Ising model on the honeycomb lattice, with J₁, J₂, J₃ and Y

The infinite honeycomb lattice consists of the integer points (x, y) with x − y not divisible by 3, with metric R² = x² + xy + y². Each site has a spin σ = ±1, and H = Σ J σᵢσⱼ + Σ Y σᵢσⱼσₖσₗ, counting each pair once, with couplings labelled by symmetry class. Y acts on every image of the 4-site cluster (1,0), (2,0), (0,1), (0,2) (3 per site).

class | R² | example | pairs per site
1 | 1 | (1,0) to (0,1) | 3/2
2 | 3 | (2,0) to (0,1) | 3
3 | 4 | (−1,0) to (1,0) | 3/2

Bound the ground-state energy per site, E₀, for (J₁, J₂, J₃, Y) = (3, 2, 2, 1), (3, 1, −1, 1), (−3, 2, 1, −1), (3, 1, −1, −1) and (6, 1, 2, 2).

With spatial averages C = ⟨σᵢσⱼ⟩ and U = ⟨σᵢσⱼσₖσₗ⟩, the energy per site is E = (3/2)J₁C₁ + 3J₂C₂ + (3/2)J₃C₃ + 3YU. An inequality that holds in every state of a small cluster can be averaged over all the cluster's symmetry images. That makes it a linear constraint on these moments in any configuration, periodic or not. Below, a, b, c, … are the values on a cluster's sites, in order, and brackets give the classes of their pairs. Each step adds a constraint that the last optimum violates, and minimizes E again. The steps were picked from a wider search, with the final certificate known.

For (3, 2, 2, 1), E = (9/2)C₁ + 6C₂ + 3C₃ + 3U. Term by term, E ≥ −33/2 at the moments (C₁, C₂, C₃, U) = (−1, −1, −1, −1).
On the right triangle a (−1,0), b (1,0), c (0,1) [bc in class 1; ac in 2; ab in 3], ⟨(a+b+c)²⟩ = 3 + 2C₁ + 2C₂ + 2C₃ ≥ 1, as the sum is odd, so L₁ = 1 + C₁ + C₂ + C₃ ≥ 0. It was −2 at the last optimum; now linear programming gives E ≥ −21/2 at (−1, −1, 1, −1).
On the equilateral triangle a (2,0), b (0,1), c (1,2) [all pairs in class 2], (a+b+c)² ≥ 1 gives L₂ = 1 + 3C₂ ≥ 0. It was −2; now E ≥ −17/2 at (−1, −1/3, 1/3, −1).
On (1,0), (2,0), (0,1) [ab, ac in 1; bc in 2], (a+b+c)² ≥ 1 gives L₃ = 1 + 2C₁ + C₂ ≥ 0. It was −4/3; now E ≥ −15/2 at (−1/3, −1/3, −1/3, −1).
On a (1,0), b (2,0), c (0,1), d (0,2) [ab, ac, cd in 1; ad, bc in 2; bd in 3; abcd in U], ⟨(1−a)(1−b)(1−c)(1−d) + (1+a)(1+b)(1+c)(1+d)⟩ = 2 + 6C₁ + 4C₂ + 2C₃ + 2U, so L₄ = 1 + 3C₁ + 2C₂ + C₃ + U ≥ 0. It was −2; now E ≥ −11/2 at (5/9, −1/3, −1, −1).
On the sites of L₃, (b+c−a)² ≥ 1 gives L₅ = 1 − 2C₁ + C₂ ≥ 0. It was −4/9; now E ≥ −69/14 at (3/7, −1/7, −1, −1).
On the sites of L₄, ⟨(1−a)(1+b)(1−c)(1+d) + (1+a)(1−b)(1+c)(1−d)⟩ = 2 − 2C₁ − 4C₂ + 2C₃ + 2U, so L₆ = 1 − C₁ − 2C₂ + C₃ + U ≥ 0. It was −8/7; now E ≥ −9/2 at (1/3, −1/3, −1, −1/3).
The certificate is E + 9/2 = (3/2)L₂ + (15/8)L₄ + (9/8)L₆, in which no term is negative. From above, a search of periodic cells suggests σ = −1 only where x − y ≡ 1, 2 mod 6 (4-site cell). Per cell 2 of 6, 8 of 12 and 6 of 6 pairs are antiparallel, which matches the optimum, so E₀ = −9/2.
Relative to the ordering energy (a uniformly random configuration’s energy minus this one’s), 9/2, the gap went 267%, 133%, 89%, 67%, 22%, 9.5%, 0, and dropping one constraint reopens it to 67% (L₄) or 9.5% (L₆). Dropping just L₂ costs nothing. For general couplings the multipliers are (2J₂ + 2Y − J₁)/2 on L₂, (3J₁ + 6Y)/8 on L₄, (18Y − 3J₁)/8 on L₆ and (3J₃ − 6Y)/2 on (1 + C₃). Varying J₃ alone, the proof holds for J₃ ≥ 2.

For (3, 1, −1, 1), E = (9/2)C₁ + 3C₂ − (3/2)C₃ + 3U. With L₁ to L₆, E ≥ −6 at (−1, 1, 1, −1).
On the sites of L₄, ⟨(1−a)(1−b)(1+c)(1+d) + (1+a)(1+b)(1−c)(1−d)⟩ = 2 + 2C₁ − 4C₂ − 2C₃ + 2U, so L₇ = 1 + C₁ − 2C₂ − C₃ + U ≥ 0. It was −4; now E ≥ −5 at (−1/3, −1/3, 1, −1/3).
The certificate is E + 5 = 2L₂ + (3/4)L₄ + (9/4)L₇. Take σ = −1 only where x + y ≡ 0 mod 2 (4-site cell). Per cell 4 of 6, 8 of 12 and 0 of 6 pairs are antiparallel, which matches the optimum, so E₀ = −5.
Relative to the ordering energy, 5, the gap went 20%, 0, and dropping one constraint reopens it to 20% (L₂), 20% (L₄) or 20% (L₇). For general couplings the multipliers are (4J₂ + 4Y − J₁ − 3J₃)/4 on L₂, (3J₁ − 3J₃ − 12Y)/4 on L₃, (3J₃ + 6Y)/4 on L₄ and (6Y − 3J₃)/4 on L₇. Varying J₃ alone, the proof holds for −2 ≤ J₃ ≤ −1.

For (−3, 2, 1, −1), E = −(9/2)C₁ + 6C₂ + (3/2)C₃ − 3U. With L₁ to L₇, E ≥ −8 at (1/3, −1/3, −1, 1).
On a (1,0), b (2,0), c (0,1), d (0,2), add these lines, whose means follow the arrows:
  −ac → −C₁
  bd → C₃
  −abcd → −U
Over 2⁴ states the least sum is −1, so L₈ = 1 − C₁ + C₃ − U ≥ 0. It was −4/3; now E ≥ −6 at (1/3, −1/3, 1/3, 1).
On a (1,0), b (2,0), c (0,1), d (2,1), e (0,2) [ab, ac, bd, ce in 1; ad, ae, bc, de in 2; be, cd in 3], ⟨(a−b−c+d+e)²⟩ = 5 − 8C₁ + 8C₂ − 4C₃ ≥ 1, so L₉ = 1 − 2C₁ + 2C₂ − C₃ ≥ 0. It was −2/3; now E ≥ −16/3 at (1/9, −1/3, 1/9, 1).
On a (1,0), b (2,0), c (0,1), d (2,1), e (0,2), add:
  de → C₂
  −(abcd + abce) → −2U
Over 2⁵ states the least sum is −1, so L₁₀ = 1 + C₂ − 2U ≥ 0. It was −4/3; now E ≥ −5 at (1/3, −1/3, −1/3, 1/3).
The certificate is E + 5 = (5/4)L₂ + (5/2)L₈ + L₉ + (1/4)L₁₀. Take σ = −1 only where y ≡ 0, 1 mod 4 (8-site cell). Per cell 4 of 12, 16 of 24 and 8 of 12 pairs are antiparallel, which matches the optimum, so E₀ = −5.
Relative to the ordering energy, 5, the gap went 60%, 20%, 6.7%, 0, and dropping one constraint reopens it to 20% (L₂), 20% (L₈) or 6.7% (L₁₀). Dropping just L₉ costs nothing. As C₁ = 1/3 + (1/6)L₂ − (1/3)L₈ − (1/3)L₉ + (1/6)L₁₀, any configuration within ε of E₀ has 1/3 − (1/3)ε ≤ C₁ ≤ 1/3 + (2/3)ε.

For (3, 1, −1, −1), E = (9/2)C₁ + 3C₂ − (3/2)C₃ − 3U. With L₁ to L₁₀, E ≥ −21/4 at (−1/2, 0, 1, 1/2).
On the sites of L₈, add:
  ac → C₁
  −bd → −C₃
  −abcd → −U
Over 2⁴ states the least sum is −1, so L₁₁ = 1 + C₁ − C₃ − U ≥ 0. It was −1; now E ≥ −4 at (−1/3, −1/3, 1/3, 1/3).
The certificate is E + 4 = (1/4)L₂ + (3/2)L₃ + (3/4)L₁₀ + (3/2)L₁₁. Take σ = −1 only where 4x − y ≡ 1, 2, 4, 11 mod 12 (8-site cell). Per cell 8 of 12, 16 of 24 and 4 of 12 pairs are antiparallel, which matches the optimum, so E₀ = −4.
Relative to the ordering energy, 4, the gap went 31%, 0, and dropping one constraint reopens it to 3.1% (L₂), 25% (L₁₀) or 31% (L₁₁). Dropping just L₃ costs nothing. The simpler choice of σ = −1 only where x − y ≡ 2 mod 3 (2-site cell) has moments (−1, 1, −1, 1), so the certificate's nonzero term is L₂ = 4, and it lies (1/4)·4 = 1 above the lower bound.

For (6, 1, 2, 2), E = 9C₁ + 3C₂ + 3C₃ + 6U. With L₁ to L₁₁, E ≥ −6 at (0, 0, 0, −1).
On the sites of L₁₀, add:
  de → C₂
  abcd + abce → 2U
Over 2⁵ states the least sum is −1, so L₁₂ = 1 + C₂ + 2U ≥ 0. It was −1; now E ≥ −27/5 at (−1/5, 1/5, −1/5, −3/5).
On the regular hexagon a (1,0), b (2,0), c (0,1), d (2,1), e (0,2), f (1,2), add:
  abcd + abce + abdf + acef + bdef + cdef → 6U
Over 2⁶ states the least sum is −2, so L₁₃ = 1 + 3U ≥ 0. It was −4/5; now E ≥ −5 at (−1/3, 1/3, −1/3, −1/3).
The certificate is E + 5 = 3L₄ + (3/4)L₆ + (3/4)L₇ + (1/2)L₁₃. Take σ = +1 only at (1,0), (0,2), with periods (3,0), (0,3) (6-site √3×√3 cell). Per cell 6 of 9, 6 of 18 and 6 of 9 pairs are antiparallel, which matches the optimum, so E₀ = −5.
Relative to the ordering energy, 5, the gap went 20%, 8.0%, 0, and dropping one constraint reopens it to 80% (L₄), 20% (L₆), 40% (L₇) or 8.0% (L₁₃). As C₃ = −1/3 + (1/4)L₄ + (1/2)L₆ − (1/4)L₇ − (1/6)L₁₃, any configuration within ε of E₀ has −1/3 − (1/3)ε ≤ C₃ ≤ −1/3 + (2/3)ε.

The searches whose results were kept took 0.5 s.